Free energy of a mixed-spin Heisenberg cluster on the octahedron

Quantum spins a, c, e of size 5/2 and b, d, f of size 1/2 have H = ΣJ S·S′ = a·b + a·c + a·d + a·e + b·c + b·d + b·f + c·e + c·f + d·e + d·f + e·f. With ħ and Boltzmann's constant 1, bound F = −T ln Z at T = 8.

Bounds are rounded outwards (lower ones down, upper ones up), and the gaps between them come from the printed numbers.

There are 6³ × 2³ = 1728 states. With X = S(S + 1) = 35/4 and 3/4, the means mₙ of Hⁿ over them are m₁ = 0, m₂ = ΣJ²XX′/3 = (6×(3/4)×(35/4) + 3×(35/4)² + 3×(3/4)²)/3 = 361/4 and, with eight triangles, abc, abd, ace, ade, bcf, bdf, cef and def, m₃ = (2/3)ΣΠ(JX) − ΣJ³XX′/6 = (2/3)(3×3675/64 + 3×315/64 + 42875/64 + 27/64) − (1083/4)/6 = 12635/24. Exact integer traces give the next ones as 133601/6, 7493045/24, 53910569/6, 4340101115/24.

Adding angular momenta, b·(a + c + f) ≥ −13/4, (a·c + a·e + c·e) ≥ −51/4, d·(a + b + e + f) ≥ −7/2 and f·(c + e) ≥ −3, so H ≥ −45/2. Parallel spins give the ceiling 27.

Z/1728 is the mean over the spectrum of φ(x) = exp(−(1/8)x), whose derivatives alternate in sign. A Gauss, Radau or Lobatto rule replaces the spectrum by a few weighted nodes with the same first K moments. It fixes none, one or both of those two ends as nodes, and the others are the roots of an orthogonal polynomial. By Hermite's remainder it overestimates Z if it has a node at −45/2, and otherwise underestimates it.
K = 2: Radau gives (361/2386) φ(−45/2) + 0.8487 φ(361/90) ≈ 2.5194 + 0.5140, so F ≥ −68.516.
   Radau gives 0.8898 φ(−361/108) + (361/3277) φ(27) ≈ 1.351 + 0.004, so F ≤ −62.068.
K = 3: Lobatto gives 0.07618 φ(−45/2) + 0.8530 φ(−0.2326) + 0.07083 φ(27) ≈ 1.2685 + 0.8782 + 0.0024, so F ≥ −65.759.
   Gauss, from the roots of 12x² − 70x − 1083, gives 0.646748 φ(−7.02099) + 0.35325 φ(12.854) ≈ 1.5555 + 0.0708, so F ≤ −63.528.
K = 4: Radau, from the roots of x² − 10.8677x − 70.0567, gives 0.029665 φ(−45/2) + 0.71591 φ(−4.5453) + 0.2544 φ(15.41) ≈ 0.4940 + 1.2636 + 0.0371, so F ≥ −64.317.
   Radau, from the roots of 714780x² + 740778x − 48095669, gives 0.50756 φ(−8.7374) + 0.4591 φ(7.701) + 0.03329 φ(27) ≈ 1.5129 + 0.1753 + 0.0011, so F ≤ −63.832.
K = 5: Lobatto, from the roots of x² − 3.322x − 68.30, gives 0.01442 φ(−45/2) + 0.5962 φ(−6.769) + 0.3639 φ(10.09) + 0.02549 φ(27) ≈ 0.2401 + 1.3895 + 0.1031 + 0.0009, so F ≥ −64.040.
   Gauss, from the roots of x³ − 12.199x² − 175.56x + 574.49, gives 0.3716 φ(−10.29) + 0.5071 φ(2.842) + 0.1213 φ(19.65) ≈ 1.3449 + 0.3555 + 0.0104, so F ≤ −63.933.
K = 6: Radau, from the roots of x³ − 18.159238x² − 110.78885x + 992.05480, gives 0.007039 φ(−45/2) + 0.475896 φ(−8.51836) + 0.429761 φ(5.49897) + 0.08730 φ(21.18) ≈ 0.11721 + 1.38021 + 0.21613 + 0.00618, so F ≥ −63.976.
   Radau, from the roots of x³ − 1.8797x² − 164.87x − 119.86, gives 0.266180 φ(−11.5242) + 0.5062 φ(−0.7356) + 0.2104 φ(14.14) + 0.01724 φ(27) ≈ 1.1241 + 0.5550 + 0.0359 + 0.0006, so F ≤ −63.955.

Twenty traces took 1 s. Gaps are relative to −T ln 1728 − F, which is 4.32 at the last row's midpoint.
K | F ≥ | F ≤ | gap
6 | −63.976 | −63.955 | 0.49%
7 | −63.9627 | −63.9595 | 0.074%
8 | −63.96099 | −63.96049 | 0.012%
9 | −63.960644 | −63.960586 | 0.0013%
10 | −63.9606153 | −63.9606073 | 0.00019%
11 | −63.96060947 | −63.96060875 | 1.7×10⁻⁵%
For the lower bound at K = 6, the bond-by-bond floor −39 gives −64.004, and the floor −18.01 from a certified diagonalization gives −63.970.

The susceptibility has χT = tr M²e^(−H/T)/Z, with M = ΣSᶻ. The same rules bound that trace, on the spectrum weighted by M², and it is divided by the opposite bound on Z. The mean of M² over all states is ΣX/3 = 19/2, that of M²H is (2/9)ΣJXX′ = 361/6, and higher powers of H give 90991/72, 2929631/144, 8010271/18, 1353101699/144. With K = 12:
T | F ≥ | F ≤ | χT ≥ | χT ≤
32 | −239.874 | −239.873 | 7.818 | 7.819
16 | −121.749 | −121.748 | 6.514 | 6.515
8 | −63.961 | −63.960 | 4.765 | 4.766
4 | −36.637 | −36.636 | 3.054 | 3.055
2 | −24.58 | −24.54 | 1.73 | 1.83